One electron on the bare nuclei of C₂H₇NO (SMILES COCN)

The 11 nuclei of C₂H₇NO are fixed by this idealized Z-matrix, in bohr and degrees:
C1
O2 C1 2.7
C3 O2 2.65 C1 111
N4 C3 2.75 O2 107 C1 180
H5 C1 2.05 O2 108 C3 180
H6 C1 2.05 O2 111 C3 −60
H7 C1 2.05 O2 111 C3 60
H8 C3 2.05 O2 110 C1 −60
H9 C3 2.05 O2 110 C1 60
H10 N4 1.95 C3 106 O2 55
H11 N4 1.95 C3 106 O2 −55
One nonrelativistic electron in ℝ³ has H = −½Δ − Σ Zᵢ/rᵢ in atomic units. We enclose the deepest levels of this ion, C₂H₇NO³³⁺.

Bounds are rounded outwards (lower ones down, upper ones up). Percentages come from the printed numbers.

Near a nucleus Z, the other 10 attract by Φ + U₁ + U₂ + …, where the multipole Uₗ has the angular mean square (Mₗrˡ)²/(2l+1), so M₁ is the field. Its 1s level should be near e = −Z²/2 − Φ. Distances are shown rounded, but all sums use them unrounded.
C1: Φ = 8/2.7 + 6/4.41 + 7/6.79 + 3×1/2.05 + 2×1/4.88 + 2×1/7.12 ≈ 7.509, so e ≈ −25.509. The fields, 1.1 from O2, 0.31 from C3, 0.24 from H5, 0.24 from H6 and 6 more, combine to M₁ = 1.37; M₂ = 0.364 and M₃ = 0.251.
O2: Φ = 6/2.7 + 6/2.65 + 7/4.34 + 1/3.86 + 2×1/3.93 + 2×1/3.87 + 2×1/4.58 ≈ 7.820, so e ≈ −39.820. The fields, 0.85 from C3, 0.82 from C1, 0.37 from N4, 0.067 from H5 and 6 more, combine to M₁ = 1.17; M₂ = 0.482 and M₃ = 0.200.
C3: Φ = 6/4.41 + 8/2.65 + 7/2.75 + 1/6.16 + 2×1/4.93 + 2×1/2.05 + 2×1/3.78 ≈ 8.998, so e ≈ −26.998. The fields, 1.1 from O2, 0.93 from N4, 0.31 from C1, 0.24 from H8 and 6 more, combine to M₁ = 1.17; M₂ = 0.378 and M₃ = 0.306.
N4: Φ = 6/6.79 + 8/4.34 + 6/2.75 + 1/8.20 + 2×1/7.44 + 2×1/3.96 + 2×1/1.95 ≈ 6.830, so e ≈ −31.330. The fields, 0.79 from C3, 0.42 from O2, 0.26 from H10, 0.26 from H11 and 6 more, combine to M₁ = 1.39; M₂ = 0.277 and M₃ = 0.189.

Cutting space into disjoint balls and their exterior, with Neumann conditions, lowers every level. For a nucleus alone in a ball of radius d, the slopes of hydrogen's regular s and p solutions at Zd give floors, in units of Z²: O (d = 0.7) has its first two levels above −0.503×64 and −0.181×64; N (d = 0.8) has its first two levels above −0.503×49 and −0.181×49; C (d = 0.9) has its first two levels above −0.504×36 and −0.183×36; H (d = 0.6) has no level under −2.557. In O2's ball the others attract by at most Σ Z/(distance − 0.7) ≈ 6/2 + 6/1.95 + 7/3.64 + 1/3.16 + 2×1/3.23 + 2×1/3.17 + 2×1/3.88, which rounds up to 10.1. The exterior's potential is harmonic, so it is lowest on some ball's surface. For each ball, here are that attraction, the floors under its first two levels, and the floor under the potential on its surface.
ball | others | first | second | surface
C1 | 10.8 | −29.0 | −17.4 | −17.5
O2 | 10.1 | −42.3 | −21.7 | −21.6
C3 | 13.2 | −31.4 | −19.8 | −19.9
N4 | 9.2 | −33.9 | −18.1 | −18.0
H8 (the worst H) | 11.6 | −14.2 | – | −13.3
So at most 4 levels lie under ρ = −21.7, set by O2's second level, and the ground energy is at least −42.3, against −578 for the united atom.

With that count, Temple's lower bound lies about σ²/(−21.7 − e) under the energy of a trial function with variance σ². A plain 1s has σ² ≈ M₁²/Z² + 9M₂²/2Z⁴ + 45M₃²/Z⁶. The factor 1 + Σ Uₗ(1/(lZ²) + r/((l+1)Z)), over l ≤ L, cancels those multipoles and gains about 9M₁²/4Z⁴ + 15M₂²/2Z⁶ + 525M₃²/8Z⁸.
C1: σ² ≈ 1.37²/36 + 0.364²/288 + 0.251²/1037 ≈ 0.053, and with every remainder bounded it is at most 0.054, costing 0.054/3.81 = 0.014. Polarizing gains 0.0033 + 2.1×10⁻⁵ + 2.5×10⁻⁶, and leaves σ² ≤ 0.00096, 0.00021, 0.00013 for L = 1, 2, 3.
O2: σ² ≈ 1.17²/64 + 0.482²/910 + 0.200²/5825 ≈ 0.022, and with every remainder bounded it is at most 0.022, costing 0.022/18.1 = 0.0012. Polarizing gains 0.00075 + 6.6×10⁻⁶ + 1.6×10⁻⁷, and leaves σ² ≤ 0.00028, 1.3×10⁻⁵, 4.7×10⁻⁶ for L = 1, 2, 3.
C3: σ² ≈ 1.17²/36 + 0.378²/288 + 0.306²/1037 ≈ 0.039, and with every remainder bounded it is at most 0.039, costing 0.039/5.30 = 0.0074. Polarizing gains 0.0024 + 2.3×10⁻⁵ + 3.7×10⁻⁶, and leaves σ² ≤ 0.00077, 0.00020, 7.3×10⁻⁵ for L = 1, 2, 3.
N4: σ² ≈ 1.39²/49 + 0.277²/534 + 0.189²/2614 ≈ 0.040, and with every remainder bounded it is at most 0.040, costing 0.040/9.63 = 0.0042. Polarizing gains 0.0018 + 4.9×10⁻⁶ + 4.1×10⁻⁷, and leaves σ² ≤ 0.00026, 4.8×10⁻⁵, 3.0×10⁻⁵ for L = 1, 2, 3.

Lehmann's method treats the 4 functions together: if (H−λ)(H−ρ) is negative on the span of m of them, m levels lie between λ and ρ. Terms between sites are bounded by Cauchy–Schwarz. This and Ritz's upper bounds take 0.4 s of interval arithmetic. The table has each level's enclosure without polarization, its widths before rounding as L grows, and the best enclosure.
level | near | L=0 | widths at L=1, 2, 3 | best | width/Φ
1 | O2 | [−39.8216, −39.8203] | 1×10⁻⁵, 7×10⁻⁷, 2×10⁻⁷ | [−39.8211553, −39.8211550] | 4×10⁻⁶%
2 | N4 | [−31.3339, −31.3296] | 3×10⁻⁵, 5×10⁻⁶, 3×10⁻⁶ | [−31.331532, −31.331528] | 6×10⁻⁵%
3 | C3 | [−27.0050, −26.9975] | 0.0001, 4×10⁻⁵, 1×10⁻⁵ | [−27.00002, −27.00000] | 0.0002%
4 | C1 | [−25.523, −25.508] | 0.0002, 5×10⁻⁵, 3×10⁻⁵ | [−25.51204, −25.51199] | 0.0007%

The C levels spread over at least 1.48, from C3 up to C1. To more digits C1's e is in [−25.5086881, −25.5086880], so level 4 lies between 0.00330 and 0.00336 below it. The balls' −42.3 was 6.2% too low.